Temple–Kato bounds from the top down for a cosine potential between two walls

(a) A particle on 0 < θ < π, with ψ = 0 at both ends, has H = −d²/dθ² + V with V = (1/2) cos θ + 2 cos 2θ (ħ²/2m = 1). E₀ < E₁ < … are its levels. Starting from a crude lower bound on E₂, enclose E₁ and then E₀.
(b) As in (a), with V = cos θ + 2 cos 2θ.

Bounds are rounded outwards (lower ones down, upper ones up), and energy variances are rounded up. Gaps and percentages come from the rounded numbers as printed.

(a) Writing ψ = f(θ) sin θ turns H into −∇² + V on f, where ∇²f = f″ + 2f′ cot θ, with weight sin²θ, and V gains the constant 1. With c = cos θ ∈ [−1, 1] and the constant 1 included, V = 4c² + c/2 − 1.

Without V, level n is n(n + 2). Since
  V + 65/64 = 4c² + c/2 + 1/64 = 4(c + 1/16)² ≥ 0
min–max gives E₂ ≥ 8 − 65/64 = 447/64 > 34/5.

Write η for a state's mean energy and σ² for its variance. For χ = c, (H − 4)χ = 4c³ + c²/2 − 2c. Averaging over the normalized measure, ⟨cⁿ⁺²⟩/⟨cⁿ⟩ = (n + 1)/(n + 4) and odd moments vanish, so ⟨c²⟩ = 1/4, ⟨c⁴⟩ = 1/8 and ⟨c⁶⟩ = 5/64. Then
  ‖χ‖² = ⟨c²⟩ = 1/4
  (χ, (H − 4)χ) = ⟨4c⁴ + c³/2 − 2c²⟩ = 1/2 − 1/2 = 0
  ‖(H − 4)χ‖² = ⟨16c⁶ + 4c⁵ − 63c⁴/4 − 2c³ + 4c²⟩ = 5/4 − 63/32 + 1 = 9/32
so η₁ = 4 and σ₁² = (9/32)/(1/4) = 9/8. As (H − E₁)(H − 34/5) ≥ 0, E₁ ≥ 4 − (9/8)/(34/5 − 4) = 403/112 > 3.5982.

Now E₁ ≥ 7/2 serves in Temple's inequality for the lowest level. For f = 1 − c/10 − 2c²/5, Hf = −8c⁴/5 − 3c³/5 + 23c²/20 + 3c/10 − 1/5. With ⟨c⁸⟩ = 7/128 as well,
  ‖f‖² = ⟨4c⁴/25 + 2c³/25 − 79c²/100 − c/5 + 1⟩ = 1/50 − 79/400 + 1 = 329/400
  (f, Hf) = ⟨16c⁶/25 + 2c⁵/5 − 2c⁴ − 167c³/200 + 6c²/5 + 8c/25 − 1/5⟩ = 1/20 − 1/4 + 3/10 − 1/5 = −1/10
  ‖Hf‖² = ⟨64c⁸/25 + 48c⁷/25 − 83c⁶/25 − 117c⁵/50 + 641c⁴/400 + 93c³/100 − 37c²/100 − 3c/25 + 1/25⟩ = 7/50 − 83/320 + 641/3200 − 37/400 + 1/25 = 91/3200
so η = (−1/10)/(329/400) = −40/329 and σ² = (91/3200)/(329/400) − (40/329)² < 0.0198. Thus E₀ ≥ −40/329 − 0.0198/(7/2 + 40/329) > −0.1271.

Since E₀ ≤ −40/329, also (H + 40/329)(H − E₁) ≥ 0, and χ gives Kato's E₁ ≤ 4 + (9/8)/(4 + 40/329) = 15451/3616 < 4.2730.

So −0.1271 ≤ E₀ ≤ −0.1215, a gap of 0.30% of the zero-point energy (1.89). Numerically (uncertified) E₀ ≈ −0.12253. On the same scale the lower bound misses it by 0.24%, and the upper by 0.054%. The interval 3.5982 ≤ E₁ ≤ 4.2730, around the numerical 3.91661, is 17% of the numerical spacing.

(b) With c = cos θ ∈ [−1, 1] and the constant 1 included, V = 4c² + c − 1.

Without V, level n is n(n + 2). Since
  V + 17/16 = 4c² + c + 1/16 = 4(c + 1/8)² ≥ 0
min–max gives E₂ ≥ 8 − 17/16 = 111/16 > 27/4.

For χ = c, (H − 4)χ = 4c³ + c² − 2c. Averaging over the normalized measure, ⟨cⁿ⁺²⟩/⟨cⁿ⟩ = (n + 1)/(n + 4) and odd moments vanish, so ⟨c²⟩ = 1/4, ⟨c⁴⟩ = 1/8 and ⟨c⁶⟩ = 5/64. Then
  ‖χ‖² = ⟨c²⟩ = 1/4
  (χ, (H − 4)χ) = ⟨4c⁴ + c³ − 2c²⟩ = 1/2 − 1/2 = 0
  ‖(H − 4)χ‖² = ⟨16c⁶ + 8c⁵ − 15c⁴ − 4c³ + 4c²⟩ = 5/4 − 15/8 + 1 = 3/8
so η₁ = 4 and σ₁² = (3/8)/(1/4) = 3/2. As (H − E₁)(H − 27/4) ≥ 0, E₁ ≥ 4 − (3/2)/(27/4 − 4) = 38/11 > 3.4545.

Now E₁ ≥ 10/3 serves in Temple's inequality for the lowest level. For f = 1 − c/6 − c²/3, Hf = −4c⁴/3 − c³ + 3c²/2 + 2c/3 − 1/3. With ⟨c⁸⟩ = 7/128 as well,
  ‖f‖² = ⟨c⁴/9 + c³/9 − 23c²/36 − c/3 + 1⟩ = 1/72 − 23/144 + 1 = 41/48
  (f, Hf) = ⟨4c⁶/9 + 5c⁵/9 − 5c⁴/3 − 53c³/36 + 3c²/2 + 13c/18 − 1/3⟩ = 5/144 − 5/24 + 3/8 − 1/3 = −19/144
  ‖Hf‖² = ⟨16c⁸/9 + 8c⁷/3 − 3c⁶ − 43c⁵/9 + 65c⁴/36 + 8c³/3 − 5c²/9 − 4c/9 + 1/9⟩ = 7/72 − 15/64 + 65/288 − 5/36 + 1/9 = 35/576
so η = (−19/144)/(41/48) = −19/123 and σ² = (35/576)/(41/48) − (19/123)² < 0.0473. Thus E₀ ≥ −19/123 − 0.0473/(10/3 + 19/123) > −0.1681.

Since E₀ ≤ −19/123, also (H + 19/123)(H − E₁) ≥ 0, and χ gives Kato's E₁ ≤ 4 + (3/2)/(4 + 19/123) = 4457/1022 < 4.3611.

So −0.1681 ≤ E₀ ≤ −0.1544, a gap of 0.72% of the zero-point energy (1.90). Numerically (uncertified) E₀ ≈ −0.15919. On the same scale the lower bound misses it by 0.47%, and the upper by 0.25%. The interval 3.4545 ≤ E₁ ≤ 4.3611, around the numerical 3.91523, is 22% of the numerical spacing.